Spectral gap of a quantum graph with ten vertices and 16 wires

The wires are AB, AC, AF, BI, DE, EJ, FG, FI of length 1; AD, BD, CE, CF, DH, GH, GI, HI of length 3. The Hamiltonian is −d²/dx², with ψ continuous and outgoing slopes that add up to zero at each vertex, so λ₁ = 0. Bound the gap λ₂. Does deleting a wire raise it or lower it?

Bounds are rounded outwards (lower ones down, upper ones up). Percentages and ratios come from the printed bounds.

Cutting EJ disconnects the graph, so rearrangement compares it only with an interval of the same length 32 (Nicaise): λ₂ ≥ π²/1024 ≥ 0.00963.

From above, take ψ linear on each wire, with A = 1, B = 0, C = 3, D = 6, E = 9, F = −3, G = −6, H = −5, I = −4, J = 10.

wire | ℓ | ∫ψ′² | ∫ψ | ∫ψ²
AB | 1 | 1 | 1/2 | 1/3
AC | 1 | 4 | 2 | 13/3
AD | 3 | 25/3 | 21/2 | 43
AF | 1 | 16 | −1 | 7/3
BD | 3 | 12 | 9 | 36
BI | 1 | 16 | −2 | 16/3
CE | 3 | 12 | 18 | 117
CF | 3 | 12 | 0 | 9
DE | 1 | 9 | 15/2 | 57
DH | 3 | 121/3 | 3/2 | 31
EJ | 1 | 1 | 19/2 | 271/3
FG | 1 | 9 | −9/2 | 21
FI | 1 | 1 | −7/2 | 37/3
GH | 3 | 1/3 | −33/2 | 91
GI | 3 | 4/3 | −15 | 76
HI | 3 | 1/3 | −27/2 | 61
all | 32 | 431/3 | 5/2 | 657

With its mean removed, λ₂ ≤ (431/3)/(657 − (5/2)²/32) = 55168/252213 ≤ 0.2188.

On all such functions, ∫ψ′² − 0.21∫ψ² has the diagonal (2.913, 1.983, 1.177, 1.3, 1.983, 2.913, 1.177, 0.37, 2.107, 0.93) and the off-diagonals −1.035 for ℓ = 1 and −0.4383 for ℓ = 3. Of its pivots 2.91, 1.62, 0.725, 0.899, 0.087, −21.8, 1.23, 0.601, 3.15, 0.048, one is negative, so these functions' gap exceeds 0.21. The rest of a general ψ vanishes at the vertices, adds its energy without a cross term, and costs at least π²/9. By Cauchy–Schwarz, 1/λ₂ ≤ 1/0.21 + 9/π², so λ₂ ≥ 0.1762. Dividing the wires into equal elements, the same two arguments give:

length | nodes | lower | upper | width/upper | time
1 | 26 | 0.1941 | 0.1981 | 2.0% | 2 ms
1/2 | 58 | 0.19473 | 0.19570 | 0.50% | 2 ms
1/4 | 122 | 0.19486 | 0.19511 | 0.13% | 10 ms
1/8 | 250 | 0.194895 | 0.194956 | 0.031% | 60 ms

On a wire of length ℓ, a solution of energy k² is fixed by its end values, which allows an exact count. The number of levels below k² is Σ⌊kℓ/π⌋ plus the number of negative Gaussian pivots of the vertex matrix with diagonal Σ cot kℓ and off-diagonals −1/sin kℓ.

Here every kℓ is below π, so only the pivots count.

k | pivots, A to J | count
0.44148 | 6.60, 3.65, 1.60, 1.88, −0.285, 47.7, 2.50, 1.15, 6.49, 3.5×10⁻⁵ | 1
0.44149 | 6.60, 3.65, 1.60, 1.88, −0.285, 47.6, 2.50, 1.14, 6.49, −0.00014 | 2

The count alone gives 0.1949045 ≤ λ₂ ≤ 0.1949135, and its lower bound is 20 times the first one.

Deleting a wire removes both a connection and some length. The same count is repeated for each wire that lies on a loop.

deleted | trial ψ at its vertices | new λ₂ ≥ | new λ₂ ≤ | change of midpoint
DH | 6, −5 | 0.13150 | 0.13151 | −33%
BD | 0, 6 | 0.18049 | 0.18050 | −7.4%
CE | 3, 9 | 0.18747 | 0.18748 | −3.8%
CF | 3, −3 | 0.17838 | 0.17839 | −8.5%
AD | 1, 6 | 0.19134 | 0.19135 | −1.8%
AF | 1, −3 | 0.15857 | 0.15858 | −19%
BI | 0, −4 | 0.14931 | 0.14932 | −23%
DE | 6, 9 | 0.10522 | 0.10523 | −46%
FG | −3, −6 | 0.14496 | 0.14497 | −26%
AC | 1, 3 | 0.16625 | 0.16626 | −15%
GI | −6, −4 | 0.21251 | 0.21252 | +9.0%
AB | 1, 0 | 0.18713 | 0.18714 | −4.0%
FI | −3, −4 | 0.18961 | 0.18962 | −2.7%
GH | −6, −5 | 0.21000 | 0.21001 | +7.7%
HI | −5, −4 | 0.21408 | 0.21409 | +9.8%

Among these, the largest rise is 9.8%, for HI, and the largest fall is 46%, for DE.